Raising a lower bound with dressed operators: one empty orbital and three lone pairs of V(SH)₄⁺ with its V–S8 bond stretched to 4.70 Å

V(SH)₄⁺, tetrahedral at the metal, with its V–S8 bond stretched from 2.26 to 4.70 Å. We keep 6 electrons in 4 localized RHF/def2-SVP orbitals, and freeze the other 84. Filled in the mean field: 1 = p(S8), 2 = p(S2), 3 = pz(S6). Empty: 4 = pz(S8).

Let a_p and b_p remove an up and a down electron from orbital p, and E_pq = a_p†a_q + b_p†b_q. Then H = Σ h_pq E_pq + ½ Σ (pq|rs) (E_pq E_rs − δ_qr E_ps) is defined by these rounded integrals, with h_pq = h_qp and (pq|rs) = (qp|rs) = (rs|pq). Any others are set to zero. That can drop small repulsion integrals, apart from their mean field, which we add to h. With that and the rounding, this H is only a model of the active space. Energies are in millihartree.
h11 = −1624, h22 = −1418, h33 = −1403, h44 = −1561, h12 = −1, h23 = 3, h24 = −39, h34 = −73
(11|11) = 487, (11|22) = 107, (11|33) = 125, (11|44) = 370, (22|22) = 405, (22|33) = 151, (22|44) = 125, (33|33) = 370, (33|44) = 158, (44|44) = 361
(13|13) = 3, (14|14) = 22, (23|23) = 3, (24|24) = 24, (34|34) = 62
(11|23) = 19, (11|24) = 58, (11|34) = 95, (22|23) = −10, (22|24) = −60, (22|34) = −11, (33|23) = −9, (33|24) = −2, (33|34) = −81, (44|23) = 17, (44|24) = 52, (44|34) = 78
(12|13) = 2, (12|14) = 5, (13|14) = 8, (23|24) = 6, (23|34) = 10, (24|34) = 21

E₀ is the lowest energy of this finite-basis H for 6 electrons with total spin 0. ⟨H⟩ is linear in the moments γ_pq = ⟨E_pq⟩ and Γ(pq|rs) = ⟨E_pq E_rs⟩ − δ_qr γ_ps, the spin-free one- and two-electron reduced density matrices (RDMs). As H is real, we can take the state to be real, with γ_pq = γ_qp and Γ(pq|rs) = Γ(rs|pq) = Γ(qp|sr). Minimizing ⟨H⟩ over all values of the moments that meet a chosen set of necessary conditions is a semidefinite program, and gives a lower bound (the variational 2-RDM method, or bootstrap).

Our operators are the excitations E_pq, the triplet excitations M_pq = √6 b_p†a_q, the singlet pairs S_pq = b_q a_p + b_p a_q, the triplet pairs T_pq = √6 a_q a_p, the hole pairs S† and T†, and c_p = √2 a_p and c†. The square roots only clear fractions. Averaging a state over all directions of its spin leaves γ and Γ unchanged, so we always do so, for trial states too. Then γ and Γ determine the averages of our operators' products. Normal ordering gives
⟨E_pq†E_rs⟩ = δ_pr γ_qs + Γ(qp|rs)
⟨M_pq†M_rs⟩ = 3δ_pr γ_qs − Γ(qp|rs) − 2Γ(qs|rp)
⟨T_pq†T_rs⟩ = Γ(pr|qs) − Γ(ps|qr)
⟨c_p†c_q⟩ = γ_pq
For holes, replace γ_pq by 2δ_pq − γ_pq, and add 2δ_pq w_rs + 2δ_rs w_pq − δ_ps w_rq − δ_rq w_ps to each Γ(pq|rs), where w = δ − γ.

The N-representability conditions that we impose are:
- Sum rules, two for the number of electrons and one for the total spin: Σ γ_pp = 6, Σ_r Γ(pq|rr) = 5γ_pq and Σ_r Γ(pr|rq) = −γ_pq.
- Box bounds: 0 ≤ γ_pp ≤ 2, 0 ≤ Γ(pp|qq) ≤ 4, and any other γ is within ±1 and Γ within ±2.
- ⟨A†A⟩ ≥ 0 for each single operator A above.
- The square O†O has ⟨O†O⟩ ≥ 0 for every real combination O of the operators in a chosen basis, so that their moment matrix ⟨A†B⟩ is positive semidefinite. It has a block for each type of operator, and the constant 1 counts as type E. Complete blocks give the P (S, T), Q (S†, T†) and G (E, M) conditions. With only two holes, Q alone would already be exact.

This H is small enough to diagonalize, so we do that first. To make a trial state, we take the main kets of the exact lowest state, and optimize and round their amplitudes. This trial state, which we don't normalize, gives an upper bound. In its kets, pq creates the singlet pair a_p†b_q† + a_q†b_p†, and pp creates a_p†b_p†.
ψ = 10|13 22 44⟩ − 6|14 22 33⟩ + 5|12 33 44⟩
Its energy is U ≈ −6174.447. The orbitals hold 1.00, 1.84, 1.38 and 1.78 electrons. By the gap we mean U minus the lower bound, and by a gain or loss a rise or fall of the lower bound. We also solve with complete blocks beforehand, and use that bound and E₀ to judge our progress and decide when to stop.

We start with the operators that act only within orbitals {3, 4}:
Block E: 1, E33, E34, E43, E44
Block M: M33, M34, M43, M44
Block S: S33, S34, S44
Block S†: S33†, S34†, S44†
Block T: T34
Block T†: T34†
Block c: c3, c4
Block c†: c3†, c4†
The bound is then −7923.

The solver's cost grows with the size of the moment matrix, so here we add dressed operators: fixed combinations of up to 5 terms, each of which takes only one row. To find candidates, we take the matrix that each block would have if it were complete, as 1 − θ times its value at the minimizer plus θ times its value in ψ. We search it for small submatrices with a negative eigenvalue, and round the lowest eigenvectors of the most promising. There are three ways to use each: imposing only its own square, adding it to the basis as one operator, so that it can mix with the others in its block, and adding each of its terms separately. Each way includes the one before. At each step we try each candidate as one operator, and keep the one that gains most. Afterwards we compare the three ways for the winner and a random sample of the others. Choices are made before rounding, and ties or very near ties are broken arbitrarily. Gains, losses and computed bounds follow from the rounded gaps, so a very small gain or loss shows as zero. Moments, matrix entries, weights and other diagnostics are each rounded from unrounded values, so they can disagree in the last digits, or show as zero when small. Numbers are computed in floating point unless they are called proved. Proved bounds are rounded outwards, and the windows between them come from the printed numbers. By the minimizer we mean the optimal moments, taken near their analytic centre if they aren't unique.

The dual solution is a certificate: it writes ⟨H⟩ as the bound plus nonnegative terms, such as weighted squares. A term's slack is its value in ψ, so the slacks add up to the gap and show where the bound, or ψ, falls short. In a tight certificate, an operator's square can therefore have a large weight only if the operator nearly annihilates ψ. A certificate's split into squares isn't unique, so squares that we quote in different places can come from different splits.

Step 1. The gap is 1749. We try 21 candidates, and show 4.
Terms with most slack, taking at most one from each block: 154(2 − Γ(22|24)) has 279; 116(2 + Γ(11|34)) has 274; 97(2 + Γ(11|24)) has 213.
The off-diagonal moments that lower the minimizer's energy most, relative to ψ, are Γ(11|34) = −2 (0.37 in ψ; coefficient 190 in ⟨H⟩, counting every term with this moment), Γ(11|24) = −2 (0.19 in ψ; coefficient 116 in ⟨H⟩), Γ(24|44) = −2 (0.19 in ψ; coefficient 104 in ⟨H⟩) and Γ(22|24) = 2 (0.19 in ψ; coefficient −120 in ⟨H⟩).
The minimizer has Γ(23|34) = −2 (−0.19 in ψ; coefficient 20 in ⟨H⟩), Γ(24|33) = 2 (0.37 in ψ; coefficient −4 in ⟨H⟩), Γ(33|44) = 1.38 (2.31 in ψ), Γ(22|33) = 2.46, Γ(23|32) = −1.23 and Γ(34|43) = −0.50. For O = T34 + 0.8 T23,
⟨O†O⟩ = [Γ(33|44) − Γ(34|43)] + 0.64[Γ(22|33) − Γ(23|32)] + 1.6[Γ(23|34) − Γ(24|33)] = 1.88 + 2.36 − 6.40 = −2.16, against 4.9 in ψ.
θ | O | ⟨O†O⟩ | in ψ | gain from its square | as one operator | as separate terms
0 | E24 + 0.9 E11 + 0.9 E42 + 0.9 E43 − 0.7 E22 | −27 | 0.3 | 625 | 942 | 1320
0 | S11† + S24† + 0.7 S33† + 0.7 S34† + 0.7 S44† | −42 | 0 | 139 | 183 | 509
0 | T34 + 0.8 T23 | −2.2 | 4.9 | 12 | 12 | 12
0 | c2† + 0.7 c1† | −1.1 | 0.65 | 1 | 1 | 2
We keep E24 + 0.9 E11 + 0.9 E42 + 0.9 E43 − 0.7 E22. To see why E11 and E22 go together, note that E11|13 22 44⟩ = 0.5 E22|13 22 44⟩. So this ket of ψ is annihilated by E11 − 0.5 E22. Its square averages to 0.039 in ψ, against 1.0 for E11 alone.

Step 2. The gap is 807. We try 24 candidates, and show 6.
Slack in each block or other part of the certificate, leaving out any that rounds to zero: box bounds 734, single operators 40, E 25, M 7, S 1.
Terms with most slack: 64(2 + Γ(11|34)) has 151; 49(2 − Γ(24|24)) has 98.
Off the diagonal, the energy is lowered most by Γ(11|34) = −2 (0.37 in ψ; coefficient 190 in ⟨H⟩), Γ(11|24) = −1.90 (0.19 in ψ; coefficient 116 in ⟨H⟩), Γ(22|24) = 0.85 (0.19 in ψ; coefficient −120 in ⟨H⟩) and Γ(11|23) = −2 (−0.31 in ψ; coefficient 38 in ⟨H⟩).
The minimizer has Γ(24|42) = 1 (−1.62 in ψ; coefficient 24 in ⟨H⟩), Γ(22|44) = 1 (3.24 in ψ), Γ(23|44) = −2 (−0.62 in ψ; coefficient 34 in ⟨H⟩), Γ(24|43) = 1.40, Γ(33|44) = 2 and Γ(34|43) = −1. For O = T24 + 0.7 T34,
⟨O†O⟩ = [Γ(22|44) − Γ(24|42)] + 0.49[Γ(33|44) − Γ(34|43)] + 1.4[Γ(23|44) − Γ(24|43)] = 0.00 + 1.47 − 4.76 = −3.29, against 5.3 in ψ.
θ | O | ⟨O†O⟩ | in ψ | gain from its square | as one operator | as separate terms
0 | E32 + E34 − 0.8 E22 + 0.8 E23 + 0.7 E11 | −26 | 1.9 | 97 | 270 | 616
0.7 | E32 + 0.9 E23 + 0.8 E34 + 0.8 E44 − 0.7 E22 | −22 | 0.3 | 69 | 191 | 616
0.7 | E32 + 0.9 E23 + 0.9 E44 − 0.7 E22 | −14 | 0.2 | 16 | 191 | 616
0.7 | M42 − 0.8 M23 + 0.7 M32 + 0.5 M34 | −32 | 0.8 | 58 | 136 | 241
0 | T24 + 0.7 T34 | −3.3 | 5.3 | 37 | 37 | 37
0.7 | c2† − c3† − 0.5 c4† + 0.4 c1† | −1.1 | 0.18 | 0 | 2 | 36
We keep E32 + E34 − 0.8 E22 + 0.8 E23 + 0.7 E11.

Step 3. The gap is 537. We try 25 candidates, and show 6.
Slack by part: box bounds 469, single operators 14, E 31, M 23.
Terms with most slack: 56(2 + Γ(11|34)) has 134; 39(2 − Γ(24|24)) has 77; 49(2 − Γ(22|34)) has 62.
The minimizer has Γ(11|34) = −2 (0.37 in ψ; coefficient 190 in ⟨H⟩), Γ(11|33) = 3.89 (1.38 in ψ), γ11 = 2.00, Γ(11|44) = 1.90, Γ(13|31) = −1.94, Γ(13|41) = −1.93 and Γ(14|41) = −0.95. For O = M31 − 0.8 M41,
⟨O†O⟩ = [3γ11 − 2Γ(11|33) − Γ(13|31)] + 0.64[3γ11 − 2Γ(11|44) − Γ(14|41)] + 1.6[2Γ(11|34) + Γ(13|41)] = 0.16 + 2.02 − 9.49 = −7.31, against 0 in ψ.
θ | O | ⟨O†O⟩ | in ψ | gain from its square | as one operator | as separate terms
0 | E12 + E14 + 0.9 E31 | −12 | 3.0 | 50 | 50 | 73
0 | M11 − M42 − 0.9 M24 − 0.9 M32 − 0.8 M43 | −79 | 1.7 | 212 | 234 | 323
0.7 | M42 − 0.9 M11 + 0.9 M24 + 0.8 M43 + 0.7 M32 | −69 | 0.9 | 220 | 240 | 323
0 | M31 − 0.8 M41 | −7.3 | 0 | 84 | 84 | 84
0 | T24 − 0.5 T14 + 0.5 T34 | −3.9 | 5.4 | 1 | 1 | 7
0.7 | c2† − 0.9 c3† + 0.4 c1† − 0.4 c4† | −0.92 | 0.18 | 0 | 0 | 4
We keep M42 − 0.9 M11 + 0.9 M24 + 0.8 M43 + 0.7 M32. The operator M32 + 1.7 M42 puts an electron into the combination of orbitals φ3 + 1.7φ4 (where φ_p is orbital p), which already holds 2.00 electrons. So its square averages to only 0.001 in ψ, against 1.9 for M32 alone.

Step 4. The gap is 296.7. We try 23 candidates, and show 5.
The minimizer has Γ(23|23) = 2 (0.00 in ψ; coefficient 3 in ⟨H⟩), Γ(23|24) = −2 (0.00 in ψ; coefficient 12 in ⟨H⟩), Γ(23|42) = 0.60 (−0.37 in ψ; coefficient 12 in ⟨H⟩), γ22 = 1.77, γ33 = 1.76, γ34 = −0.16, γ44 = 0.85, Γ(23|32) = −1.53 and Γ(24|42) = −0.62. For O = E32 − 0.8 E23 + 0.8 E24,
⟨O†O⟩ = [γ22 + Γ(23|32)] + 0.64[γ33 + Γ(23|32)] + 0.64[γ44 + Γ(24|42)] − 1.6Γ(23|23) + 1.6Γ(23|24) − 1.28[γ34 + Γ(23|42)] = 0.24 + 0.15 + 0.15 − 3.20 − 3.20 − 0.56 = −6.42, against 0.82 in ψ.
θ | O | ⟨O†O⟩ | in ψ | gain from its square | as one operator | as separate terms
0 | E32 − 0.8 E23 + 0.8 E24 | −6.4 | 0.82 | 13.2 | 44.1 | 154.7
0.7 | E23 − 0.8 E11 + 0.7 E22 − 0.6 E34 | −9.4 | 0.04 | 54.0 | 110.7 | 115.9
0 | M12 + M13 − M31 | −34 | 1.8 | 18.7 | 18.7 | 43.1
0 | S11† + 0.8 S44† | −5.0 | 0 | 33.8 | 80.4 | 80.4
0 | T24 + 0.8 T34 − 0.7 T14 | −6.7 | 6.7 | 0.2 | 0.3 | 16.9
We keep E23 − 0.8 E11 + 0.7 E22 − 0.6 E34.

Step 5. The gap is 186.0. We try 26 candidates, and show 4.
Slack by part: box bounds 156, E 18, M 12.
Terms with most slack: 22(2 + Γ(14|14)) has 44; 14(2 − Γ(23|42)) has 34.
Off the diagonal, the energy is lowered most by Γ(11|34) = −0.31 (0.37 in ψ; coefficient 190 in ⟨H⟩), Γ(34|44) = −0.16 (0.37 in ψ; coefficient 156 in ⟨H⟩), Γ(22|24) = 0.82 (0.19 in ψ; coefficient −120 in ⟨H⟩) and Γ(24|34) = −1.74 (0.00 in ψ; coefficient 42 in ⟨H⟩).
The minimizer has Γ(12|31) = −2 (0.62 in ψ; coefficient 4 in ⟨H⟩) and γ11 = 1.50 (1.00 in ψ). For A = T12† and B = T13†,
⟨A†A⟩ = 6 − 3γ11 − 3γ22 + Γ(11|22) − Γ(12|21) = 0
⟨A†B⟩ = −3γ23 + Γ(11|23) − Γ(12|31) = 2.02, ⟨B†B⟩ = 6 − 3γ11 − 3γ33 + Γ(11|33) − Γ(13|31) = 0
So O = A − B has ⟨O†O⟩ = −4.0, against 0 in ψ.
θ | O | ⟨O†O⟩ | in ψ | gain from its square | as one operator | as separate terms
0.7 | E41 + 0.9 E14 + 0.9 E21 + 0.8 E13 + 0.8 E31 | −25 | 2.0 | 84.2 | 84.2 | 121.1
0 | M21 − 0.9 M13 | −10 | 0.9 | 7.3 | 7.3 | 7.8
0 | S11† + 0.8 S23† + 0.7 S44† + 0.5 S33† | −19 | 0 | 25.0 | 71.7 | 109.8
0 | T12† − T13† | −4.0 | 0 | 14.7 | 14.7 | 14.7
We keep E41 + 0.9 E14 + 0.9 E21 + 0.8 E13 + 0.8 E31. The operator E31 + 1.7 E41 puts an electron into the combination of orbitals φ3 + 1.7φ4, which already holds 2.00 electrons. So its square averages to less than 0.001 in ψ, against 1.2 for E31 alone.

Step 6. The gap is 101.8. We try 23 candidates, and show 5.
Slack by part: box bounds 50, E 44, M 8.
Terms with most slack: the square of E34 + 0.96 E43 + 0.95 E11 + 1.52 + … with weight 15 has 28; 14(2 + Γ(14|14)) has 28.
The minimizer has Γ(14|14) = −2 (0.00 in ψ; coefficient 22 in ⟨H⟩), γ11 = 1.31, γ44 = 1.33, Γ(11|44) = 1.58 and Γ(14|41) = −0.35. For O = M14 − M41,
⟨O†O⟩ = [3γ44 − 2Γ(11|44) − Γ(14|41)] + [3γ11 − 2Γ(11|44) − Γ(14|41)] + 6Γ(14|14) = 1.18 + 1.12 − 12.00 = −9.70, against 2.3 in ψ.
θ | O | ⟨O†O⟩ | in ψ | gain from its square | as one operator | as separate terms
0.7 | E21 + 0.9 E41 + 0.7 E14 | −4.2 | 0.60 | 7.0 | 9.6 | 36.1
0 | M14 − M41 | −10 | 2.3 | 20.5 | 21.4 | 21.7
0 | S11 − 0.8 S23 + 0.8 S44 | −11 | 2.8 | 11.9 | 22.6 | 30.9
0 | S11† + S44† | −7.7 | 0 | 24.6 | 37.9 | 37.9
0.7 | c2† − 0.6 c3† + 0.4 c1† | −0.53 | 0.17 | 0.2 | 0.7 | 1.1
We keep S11† + S44†.

If a square averages to −v at the minimizer, forcing it up to zero should raise the bound by about kv²/2, where k is its stiffness. A new operator often gains more than that, since it allows other squares too. One extra solve gives the stiffness of every square: 1/k = gᵀ(∇²Φ)⁻¹g, where g is the gradient of that average with respect to the independent moments, and Φ = −μ Σ log det is the interior-point solver's barrier, summed over the blocks and scalar inequalities, at the central path's point with μ = gap/200. These estimates can be a poor guide, so we leave them out at steps where box bounds account for much of the gap.

Step 7. The gap is 63.9. We try 22 candidates, and show 5.
Slack by part: box bounds 12, E 37, M 15.
Terms with most slack: the square of E34 + 0.95 E11 − 0.91 E22 + 1.19 + … with weight 16 has 19; the square of M34 − 0.82 M44 + 0.24 M42 − 0.22 M11 + … with weight 3.4 has 14.
The minimizer has Γ(12|44) = 1.59 (0.00 in ψ; coefficient 0 in ⟨H⟩), Γ(14|42) = −1.40 (0.00 in ψ; coefficient 0 in ⟨H⟩), Γ(22|44) = 1.86 (3.24 in ψ), Γ(11|44) = 1.36, Γ(14|41) = −0.21 and Γ(24|42) = −0.82. For O = T14 − 0.8 T24,
⟨O†O⟩ = [Γ(11|44) − Γ(14|41)] + 0.64[Γ(22|44) − Γ(24|42)] − 1.6[Γ(12|44) − Γ(14|42)] = 1.57 + 1.72 − 4.78 = −1.49, against 5.4 in ψ.
θ | O | ⟨O†O⟩ | in ψ | k | kv²/2 | gain from its square | as one operator | as separate terms
0 | E31 − 0.8 E12 | −2.3 | 2.0 | 4.4 | 12 | 3.3 | 3.8 | 4.5
0.7 | M21 + 0.7 M13 | −7.2 | 0.56 | 0.69 | 18 | 4.0 | 4.0 | 4.1
0 | S11 + 0.8 S24 − 0.7 S23 | −10 | 1.2 | 0.70 | 35 | 7.2 | 7.6 | 8.6
0 | S11† + S24† | −7.8 | 0 | 2.2 | 67 | 5.8 | 12.6 | 12.6
0 | T14 − 0.8 T24 | −1.5 | 5.4 | 0.083 | 0.1 | 0.0 | 0.0 | 0.0
We keep S11† + S24†.

Step 8. The gap is 51.3. We try 23 candidates, and show 5.
The minimizer has Γ(12|13) = 2 (0.00 in ψ; coefficient 4 in ⟨H⟩), Γ(12|44) = 1.59 (0.00 in ψ; coefficient 0 in ⟨H⟩), γ11 = 1.54, γ33 = 1.71, γ44 = 0.95, Γ(12|21) = −1.34, Γ(13|31) = −0.97, Γ(13|44) = −0.42 and Γ(44|44) = 0.60. For O = E21 − 0.8 E13 − 0.5 E44,
⟨O†O⟩ = [γ11 + Γ(12|21)] + 0.64[γ33 + Γ(13|31)] + 0.25[γ44 + Γ(44|44)] − 1.6Γ(12|13) − Γ(12|44) + 0.8Γ(13|44) = 0.20 + 0.47 + 0.39 − 3.20 − 1.59 − 0.34 = −4.07, against 2.2 in ψ.
θ | O | ⟨O†O⟩ | in ψ | k | kv²/2 | gain from its square | as one operator | as separate terms
0 | E21 − 0.8 E13 − 0.5 E44 | −4.1 | 2.2 | 0.11 | 0.9 | 0.2 | 1.9 | 2.7
0 | S11 − S23 − 0.8 S12 + 0.8 S34 + 0.6 S22 | −11 | 4.4 | 0.0070 | 0.4 | 0.0 | 0.0 | 2.2
0 | S22† − 0.7 S24† | −0.68 | 0 | 41 | 9.5 | 8.3 | 23.6 | 23.6
0 | S23† − 0.9 S24† | −2.6 | 0 | 1.7 | 5.7 | 3.5 | 12.8 | 12.8
0 | T13† − T14† | −2.4 | 0 | 1.0 | 2.9 | 2.5 | 2.5 | 2.5
We keep S22† − 0.7 S24†.

Step 9. The gap is 27.65. We try 20 candidates, and show 6.
Terms with most slack: the square of E11 − 0.92 E22 + 0.73 E44 + 0.62 E43 + … with weight 48 has 16.
The minimizer has Γ(12|13) = −2 (0.00 in ψ; coefficient 4 in ⟨H⟩) and Γ(13|32) = −1.42 (0.00 in ψ; coefficient 0 in ⟨H⟩). For A = E21, B = E13, C = E23 and D = E33,
⟨A†A⟩ = γ11 + Γ(12|21) = 0.24
⟨A†B⟩ = Γ(12|13) = −2, ⟨B†B⟩ = γ33 + Γ(13|31) = 1.08
⟨A†C⟩ = γ13 + Γ(12|23) = 0.20, ⟨B†C⟩ = Γ(13|32) = −1.42, ⟨C†C⟩ = γ33 + Γ(23|32) = 0.20
⟨A†D⟩ = Γ(12|33) = 1.59, ⟨B†D⟩ = Γ(13|33) = −0.20, ⟨C†D⟩ = Γ(23|33) = −0.14, ⟨D†D⟩ = γ33 + Γ(33|33) = 2.75
So O = A + 0.9B + 0.5C − 0.3D has ⟨O†O⟩ = −4.1, against 1.9 in ψ.
θ | O | ⟨O†O⟩ | in ψ | k | kv²/2 | gain from its square | as one operator | as separate terms
0 | E21 + 0.9 E13 + 0.5 E23 − 0.3 E33 | −4.1 | 1.9 | 0.077 | 0.65 | 0.00 | 1.51 | 8.69
0 | E21 + 0.8 E13 | −2.3 | 1.3 | 2.8 | 7.4 | 2.79 | 3.40 | 5.30
0.7 | E21 + 0.4 E13 − 0.4 E31 | −1.3 | 0.27 | 4.3 | 3.6 | 1.76 | 4.75 | 5.84
0 | S11 + 0.9 S23 − 0.4 S12 | −6.1 | 1.2 | 0.037 | 0.69 | 0.00 | 0.00 | 2.40
0 | S11† + S23† | −8.0 | 0 | 0.42 | 13 | 4.26 | 17.35 | 17.35
0.7 | c2† − 0.5 c3† + 0.3 c1† | −0.54 | 0.090 | 10 | 1.5 | 0.69 | 1.14 | 1.28
We keep S11† + S23†.

Step 10. The gap is 10.30. We try 23 candidates, and show 5.
Slack by part: box bounds 2.0, single operators 1.6, E 6.6, M 0.1.
The minimizer has γ34 = −0.08 (0.37 in ψ; coefficient −146 in ⟨H⟩) and Γ(22|44) = 2.36 (3.24 in ψ). For A = T23† and B = T24†,
⟨A†A⟩ = 6 − 3γ22 − 3γ33 + Γ(22|33) − Γ(23|32) = 0
⟨A†B⟩ = −3γ34 + Γ(22|34) − Γ(23|42) = 0.35, ⟨B†B⟩ = 6 − 3γ22 − 3γ44 + Γ(22|44) − Γ(24|42) = 0
So O = A − B has ⟨O†O⟩ = −0.70, against 0 in ψ.
θ | O | ⟨O†O⟩ | in ψ | k | kv²/2 | gain from its square | as one operator | as separate terms
0.7 | E24 + 0.4 E14 − 0.4 E34 | −1.0 | 0.20 | 0.18 | 0.09 | 0.00 | 0.00 | 1.65
0.7 | S12† + S14† − 0.6 S23† + 0.5 S24† − 0.4 S44† | −2.7 | 0.01 | 0.0030 | 0.01 | 0.00 | 0.98 | 1.05
0 | T14 − 0.8 T24 | −0.54 | 5.4 | 0.065 | 0.01 | 0.00 | 0.00 | 0.00
0 | T23† − T24† | −0.70 | 0 | 36 | 8.8 | 7.50 | 8.29 | 8.29
0.7 | c2† − 0.4 c3† + 0.3 c1† | −0.45 | 0.10 | 9.0 | 0.91 | 0.52 | 1.34 | 1.42
We keep T23† − T24†.

Step 11. The gap is 2.009. We try 25 candidates, and show 6.
The minimizer has Γ(12|33) = 1.58 (0.00 in ψ; coefficient 0 in ⟨H⟩) and Γ(11|12) = 0.92 (0.00 in ψ; coefficient 0 in ⟨H⟩). For A = E12, B = E21, C = E11 and D = E33,
⟨A†A⟩ = γ22 + Γ(12|21) = 1.15
⟨A†B⟩ = Γ(12|12) = 0, ⟨B†B⟩ = γ11 + Γ(12|21) = 0.30
⟨A†C⟩ = γ12 + Γ(11|12) = 1.92, ⟨B†C⟩ = Γ(11|12) = 0.92, ⟨C†C⟩ = γ11 + Γ(11|11) = 1
⟨A†D⟩ = Γ(12|33) = 1.58, ⟨B†D⟩ = Γ(12|33) = 1.58, ⟨C†D⟩ = Γ(11|33) = 1.37, ⟨D†D⟩ = γ33 + Γ(33|33) = 2.10
So O = A + B − 0.9C − 0.6D has ⟨O†O⟩ = −4.4, against 4.5 in ψ.
θ | O | ⟨O†O⟩ | in ψ | gain from its square | as one operator | as separate terms
0 | E12 + E21 − 0.9 E11 − 0.6 E33 | −4.4 | 4.5 | 0.000 | 0.615 | 1.861
0.7 | E21 − 0.5 E31 − 0.5 E33 − 0.4 E32 + 0.4 E34 | −1.7 | 0.19 | 0.000 | 0.000 | 1.051
0.7 | E21 − 0.5 E31 − 0.3 E32 − 0.3 E33 | −1.0 | 0.14 | 0.000 | 0.000 | 1.051
0.7 | M21 + 0.5 M23 + 0.4 M11 | −2.2 | 0.22 | 0.000 | 0.000 | 0.000
0.7 | S12† − 0.7 S44† − 0.6 S23† − 0.6 S34† − 0.5 S13† | −2.5 | 0 | 0.000 | 0.000 | 0.000
0.7 | c2† − 0.5 c3† + 0.3 c1† | −0.54 | 0.090 | 0.699 | 1.174 | 1.210
We keep c2† − 0.5 c3† + 0.3 c1†. The operator c3† − 2 c2† puts an electron into the combination of orbitals φ3 − 2φ2, which already holds 2.00 electrons. So its square averages to 0 in ψ, against 0.62 for c3† alone.

Step 12. The gap is 0.835. We try 26 candidates, and show 6.
Terms with most slack: the square of c2† + 0.3 c1† − 0.03 c3† with weight 3.3 has 0.75.
The minimizer has γ13 = 1 (0.00 in ψ; coefficient 0 in ⟨H⟩), γ14 = −0.59 (0.00 in ψ; coefficient 0 in ⟨H⟩), γ11 = 1, γ33 = 1.38, γ34 = 0.36 and γ44 = 1.79. For O = c1† + 0.9 c3† − 0.5 c4†,
⟨O†O⟩ = [2 − γ11] + 0.81[2 − γ33] + 0.25[2 − γ44] − 1.8γ13 + γ14 + 0.9γ34 = 1.00 + 0.50 + 0.05 − 1.80 − 0.59 + 0.32 = −0.52, against 1.9 in ψ.
θ | O | ⟨O†O⟩ | in ψ | k | kv²/2 | gain from its square | as one operator | as separate terms
0.7 | E21 + 0.8 E43 + 0.7 E23 + 0.7 E41 − 0.3 E34 | −2.2 | 0.07 | 0.0014 | 0.003 | 0.000 | 0.000 | 0.036
0.7 | S23† + 0.9 S12† + 0.7 S14† − 0.5 S33† | −2.4 | <0.01 | 0.00027 | 0.001 | 0.000 | 0.000 | 0.000
0.7 | T13 − 0.6 T14 + 0.5 T12 − 0.05 T24 − 0.03 T34 | −0.061 | 0.012 | 0.14 | <0.001 | 0.000 | 0.000 | 0.000
0.7 | T13 − 0.6 T14 + 0.5 T12 − 0.04 T24 | −0.045 | 0.0078 | 0.17 | <0.001 | 0.000 | 0.000 | 0.000
0 | c1 − 0.8 c3 + 0.5 c4 − 0.4 c2 | −0.48 | 2.1 | 0.34 | 0.039 | 0.036 | 0.036 | 0.036
0 | c1† + 0.9 c3† − 0.5 c4† | −0.52 | 1.9 | 0.32 | 0.043 | 0.036 | 0.036 | 0.036
We keep c1 − 0.8 c3 + 0.5 c4 − 0.4 c2.

With 12 dressed operators, the bound is −6175.246 and the gap is 0.799. We stop here to keep the program small. The operators' squares alone would leave a gap of 732, and their separate terms (25 new operators) would leave 0.035.
For comparison, a greedy search with up to 12 plain operators picks these, with the gap after each: E11, E23 and E42 → 384; E24 → 164.9; S11† → 85.0; S24† → 61.1; S22† → 27.23; S23† → 11.99; E32 → 5.97; T24† → 3.73; T23† → 2.009; E21 → 1.137.

Completing every block, which gives all of P, Q and G, would leave a gap of 0.017. Adding the T1 and T2 conditions as well, ⟨O†O + OO†⟩ ≥ 0 for every cubic O, would leave 0.017.

The sum-of-squares certificate for the conditions that we chose, rounded to rational numbers and verified in exact arithmetic, proves E₀ ≥ −6175.247. These are some of its main squares:
weight | operator | slack
27 | E11 − 0.96 E22 + 0.89 E44 + 0.68 E32 + … | 0.01
6.4 | E33 − 0.86 E11 + 0.69 E22 − 1.07 + … | 0.003
3.2 | c2† + 0.3 c1† − 0.1 c3† + 0.06 c4† | 0.55
0.64 | M44 + 0.59 M34 + 0.52 M43 + 0.31 M33 | 0.0002
0.17 | E23 − 0.57 E11 + 0.47 E22 − 0.44 E34 + … | <0.0001
0.12 | c1 − 0.79 c3 + 0.46 c4 − 0.4 c2 | 0.24
Note that E44|13 22 44⟩ = E22|13 22 44⟩. So this ket of ψ is annihilated by E44 − E22. Its square averages to 0.38 in ψ, against 3.3 for E44 alone.

With the trial state, we have proved −6175.247 ≤ E₀ ≤ −6174.447, a window of 0.800. Our earlier diagonalization gave E₀ ≈ −6174.464, so the lower bound is off by 0.783 and the upper by 0.017.